Quantum energy of a crystal with the corner-linked octahedra structure at T = 1/10

An infinite crystal has lattice vectors (2, 0, 0), (0, 2, 0) and (0, 0, 2), with A of mass 1 at (0, 0, 0) and B of mass 2 at (1, 0, 0), (0, 1, 0), (0, 0, 1). Each pair along a unit vector n has energy ½κ(n·(u − u′))² in its displacements, with κ = 3 at distance 1 and κ = 2 at distance √2. With ħ and Boltzmann's constant 1, bound W, the excess of the quantum over the classical mean energy per mode.

Bounds are rounded outwards (lower ones down, upper ones up), and the gaps between them come from the printed numbers.

W is the mean of g = T(y coth y − 1), y = 5√x, over the eigenvalues x = ω² of D, the matrix of force constants with each row divided by the mass of its site. As a sum of 2Tx/(x + ν²) over Matsubara frequencies ν, g(x) has derivatives of alternating sign. Since (a − b)² ≤ 2a² + 2b² for each spring, x is at most twice the highest ω² of one atom with the rest clamped, so x ≤ 14.

Site A has six springs of 3 to mass 2, so its own block of D has eigenvalues 6, 6, 6 and it adds to tr D² 3×6² + 6×9/2 = 135.
Each of the three sites B has two springs of 3 to mass 1 and eight springs of 2 to mass 2, so its own block of D has eigenvalues 2, 2, 7 and it adds to tr D² 2×2² + 7² + 2×9/2 + 8×1 = 74.

For k = 0, 1, …, the moments mₖ = ⟨xᵏ⟩ begin 1, 17/4, 119/4, 259, 2489, 200599/8, 4143303/16, 43418597/16. The means of (14 − x)xᵏ begin 39/4, 119/4, 315/2, 1137, 78169/8, 1473469/16.

A Gauss, Radau or Lobatto rule replaces the spectrum by a few weighted nodes with the same moments up to order K, fixing none, one or both ends of x's range as nodes. The others are the roots of a polynomial that is orthogonal under the weight which vanishes at those ends. The rule integrates a Hermite interpolant of g, whose remainder has one sign, so rules with a node at 0 give lower bounds and the others upper bounds.
K = 1: Lobatto gives (39/56) g(0) + (17/56) g(14), so W ≥ 0.537.
   Gauss gives g(17/4), so W ≤ 0.931.
K = 2: Radau gives (11/28) g(0) + (17/28) g(7), so W ≥ 0.742.
   Radau gives 0.8905 g(119/39) + (187/1708) g(14) ≈ 0.689 + 0.194, so W ≤ 0.883.
K = 3: Lobatto gives 0.2950 g(0) + 0.6455 g(90/17) + (493/8288) g(14) ≈ 0 + 0.678 + 0.105, so W ≥ 0.783.
   Gauss, from the roots of 187x² − 2121x + 3451, gives 0.69192 g(1.9688) + 0.30808 g(9.3734) ≈ 0.41624 + 0.44080, so W ≤ 0.858.
K = 4: Radau, from the roots of 3451x² − 45968x + 111468, gives 0.1684 g(0) + 0.6013 g(3.188) + 0.2303 g(10.13) ≈ 0 + 0.477 + 0.343, so W ≥ 0.820.
   Radau, from the roots of 10409x² − 102402x + 144312, gives 0.6269 g(1.705) + 0.3481 g(8.133) + 0.02500 g(14) ≈ 0.347 + 0.462 + 0.044, so W ≤ 0.853.
K = 5: Lobatto, from the roots of 288624x² − 3571631x + 7877862, gives 0.1452 g(0) + 0.5908 g(2.872) + 0.25426 g(9.5023) + 0.009783 g(14) ≈ 0 + 0.442 + 0.366 + 0.017, so W ≥ 0.825.
   Gauss, from the roots of 150170x³ − 2429133x² + 9714519x − 7914029, gives 0.4209 g(1.093) + 0.3876 g(4.597) + 0.1915 g(10.49) ≈ 0.178 + 0.377 + 0.291, so W ≤ 0.846.

Gaps are relative to the last row's midpoint, W ≈ 0.841, and some odd K are skipped.
K | W ≥ | W ≤ | gap/W
6 | 0.832 | 0.845 | 1.5%
7 | 0.8347 | 0.8425 | 0.93%
8 | 0.8379 | 0.8421 | 0.50%
10 | 0.8395 | 0.8414 | 0.23%
12 | 0.84021 | 0.84096 | 0.089%
These rules and 12 exact moments took 1 s. The Wigner–Kirkwood series begins 85/24 − 2975/72 + 23125/27 − 7778125/378 ≈ −19758, with growing terms. At K = 8, knowing only x ≤ 28 gives W ≤ 0.8423, and having no ceiling W ≤ 0.8425, which multiply the gap by 1.0 and 1.1.

Taking diagonal elements on B alone, with moments 1, 11/3, 74/3, 649/3, 12667/6, 129229/6, …, bounds its kinetic energy per coordinate: 0.43007 ≤ ⟨p²/2m⟩ ≤ 0.43049, where classically it is 1/20.